Three quarks of masses 1, 1 and 15 with a Coulomb strength of 0.4

In the 3D continuum (ħ = 1), with no exchange symmetry imposed, H = p₁²/2 + p₂²/2 + p₃²/30 + Σ (rᵢⱼ − 0.4/rᵢⱼ). Bound the lowest energy E at zero total momentum.

Final and intermediate bounds are rounded outwards (lower ones down, upper ones up), with their coefficients rounded in the safe direction. Gaps come from the printed numbers.

1. Sharing the kinetic energy. Each of these momenta is conjugate to its pair's separation, and is squared using p₁ + p₂ + p₃ = 0:
k₁₂ = p₁/2 − p₂/2, k₁₂² = p₁²/2 + p₂²/2 − p₃²/4
k₁₃ = 3p₁/4 − p₃/4, k₁₃² = 3p₁²/4 − 3p₂²/16 + p₃²/4
k₂₃ = 3p₂/4 − p₃/4, k₂₃² = −3p₁²/16 + 3p₂²/4 + p₃²/4
The kinetic energy is at least 0.592k₁₂² + 0.362k₁₃² + 0.362k₂₃², term by term:
p₁²: (1/2)·0.592 + (3/4)·0.362 − (3/16)·0.362 ≤ 1/2
p₂²: (1/2)·0.592 − (3/16)·0.362 + (3/4)·0.362 ≤ 1/2
p₃²: −(1/4)·0.592 + (1/4)·0.362 + (1/4)·0.362 ≤ 1/30

2. The pairs. H is at least the sum of three pair Hamiltonians, each its ak² plus its potential. If φu > 0 and Q = r(h − ε)(φu)/φ ≥ 0, then h ≥ ε, by Barta's inequality. The polynomial u is the series solution of Q = 0, cut off and rounded down.
As 0.592 ≥ 1/1.69, pair 12 is at least h/1.69, with h = −∇² − 0.676/r + 1.69r.
ε = 2.53, φ = exp(−2.4r): Q = −ru″ − (2 − 4.8r)u′ + (4.124 − 8.29r + 1.69r²)u.
Then u = 1 + 2.062r + 1.685r² + 0.6434r³ gives Q ≥ 0.001288r + 0.00016r² + 1.4344r³ − 2.4862r⁴ + 1.0873r⁵ ≥ 0, as 2.4862² ≤ 4·1.4344·1.0873.
As 0.362 ≥ 1/2.77, pairs 13 and 23 are each at least h/2.77, with h = −∇² − 1.108/r + 2.77r.
ε = 3.09, φ = exp(−3r): Q = −ru″ − (2 − 6r)u′ + (4.892 − 12.09r + 2.77r²)u.
Then u = 1 + 2.446r + 2.425r² + 1.180r³ gives Q ≥ 0.001832r + 0.00096r² + 4.4697r³ − 7.5490r⁴ + 3.2686r⁵ ≥ 0, as 7.5490² ≤ 4·4.4697·3.2686.
So E ≥ 2.53/1.69 + 3.09/2.77 + 3.09/2.77 ≥ 3.728.

3. A Gaussian. Take ψ = exp(−(r₁₂² + 3r₁₃² + 3r₂₃²)/2), and read its coefficients as conductances, with Laplacian
L = [4, −1, −3; −1, 4, −3; −3, −3, 6].
With node 3 grounded, its inverse is [4, 1; 1, 4]/15.
The resistances Rᵢⱼ are 6 (12), 4 (13) and 4 (23), over 15. Each component of rᵢⱼ has the variance Rᵢⱼ/2, so ⟨r⟩ = 2√(R/π) and ⟨1/r⟩ = 2/√(πR), while ⟨pᵢ²⟩ = 3Lᵢᵢ/2. The kinetic energy is (3/4)(4 + 4 + 6/15) = 6.3, Σ⟨1/r⟩ = 2√(15/π)·(1/√6 + 1/√4 + 1/√4) ≥ 6.1543, and Σ⟨r⟩ = 2(√6 + √4 + √4)/√(15π) ≤ 1.8791.

4. The upper bound. Stretching that state by t gives ⟨H⟩ ≤ 6.3/t² + 1.8791t − 2.4617/t. At t = 1.66, E ≤ 3.923.

Result: 3.728 ≤ E ≤ 3.923. The gap is 8.5% of the trial state's kinetic energy, 6.3/1.66² ≈ 2.29. Exact pair levels, which guided each ε, would give 3.839, and a basis of Gaussians gives 3.868 (both uncertified).

Second case. With no exchange symmetry imposed, H = p₁²/2 + p₂²/2 + p₃²/30 + Σ (rᵢⱼ − 0.6/rᵢⱼ).

1. Sharing the kinetic energy. As in the last case.

2. The pairs.
As 0.592 ≥ 1/1.69, pair 12 is at least h/1.69, with h = −∇² − 1.014/r + 1.69r.
ε = 2.13, φ = exp(−2.5r): Q = −ru″ − (2 − 5r)u′ + (3.986 − 8.38r + 1.69r²)u.
Then u = 1 + 1.99r + 1.58r² + 0.592r³ gives Q ≥ 0.006 + 0.02214r + 0.00768r² + 1.362r³ − 2.291r⁴ + r⁵ ≥ 0, as 2.291² ≤ 4·1.362·1.000.
As 0.362 ≥ 1/2.77, pairs 13 and 23 are each at least h/2.77, with h = −∇² − 1.662/r + 2.77r.
ε = 2.29, φ = exp(−3.1r): Q = −ru″ − (2 − 6.2r)u′ + (4.538 − 11.9r + 2.77r²)u.
Then u = 1 + 2.26r + 2.06r² + 0.897r³ gives Q ≥ 0.018 + 0.00788r + 0.00428r² + 2.500r³ − 4.969r⁴ + 2.484r⁵ ≥ 0, as 4.969² ≤ 4·2.500·2.484.
So E ≥ 2.13/1.69 + 2.29/2.77 + 2.29/2.77 ≥ 2.913.

3. A Gaussian. As in the last case.

4. The upper bound. Stretching that state by t gives ⟨H⟩ ≤ 6.3/t² + 1.8791t − 3.6925/t. At t = 1.54, E ≤ 3.153.

Result: 2.913 ≤ E ≤ 3.153. The gap is 9.0% of the trial state's kinetic energy, 6.3/1.54² ≈ 2.66. Exact pair levels would give 3.011, and a basis of Gaussians gives 3.059 (both uncertified).